Squares of differential operators for a position-dependent mass

On the line, with p = −i d/dx, let H = (1/2)px²p + p² + 3x². Enclose E₀, the infimum of ⟨H⟩.

H is real, so take ψ real. Products are reduced by parts: ∫fψψ′ = −½∫f′ψ².

The squares
  (1/2)‖xψ′‖² = ⟨(1/2)px²p⟩
  ‖ψ′ + (17/10)xψ‖² = ⟨p² + (289/100)x² − 17/10⟩
  (11/100)‖xψ‖² = ⟨(11/100)x²⟩
add up to ⟨H − 17/10⟩, so E₀ ≥ 17/10 = 1.7.

Mixing xψ′ into the squares does better:
  (1/2)‖xψ′ + (1/2)ψ‖² = ⟨(1/2)px²p − 1/8⟩
  ‖ψ′ + (17/10)xψ‖² = ⟨p² + (289/100)x² − 17/10⟩
  (11/100)‖xψ‖² = ⟨(11/100)x²⟩
These add up to ⟨H − 73/40⟩, so E₀ ≥ 73/40 = 1.825.

The state e^(−x²) has ⟨px²p⟩ = 3/4, ⟨p²⟩ = 1 and ⟨x²⟩ = 1/4, so E₀ ≤ 3/8 + 1 + 3/4 = 17/8 = 2.125.

So 1.825 ≤ E₀ ≤ 2.125, a gap of 16% of the height above the least value of H's Weyl symbol (1.84). Numerically (uncertified) E₀ ≈ 2.0865. On the same scale the lower bounds 1.700 and 1.825 miss it by 21% and 14%, and the upper by 2.1%.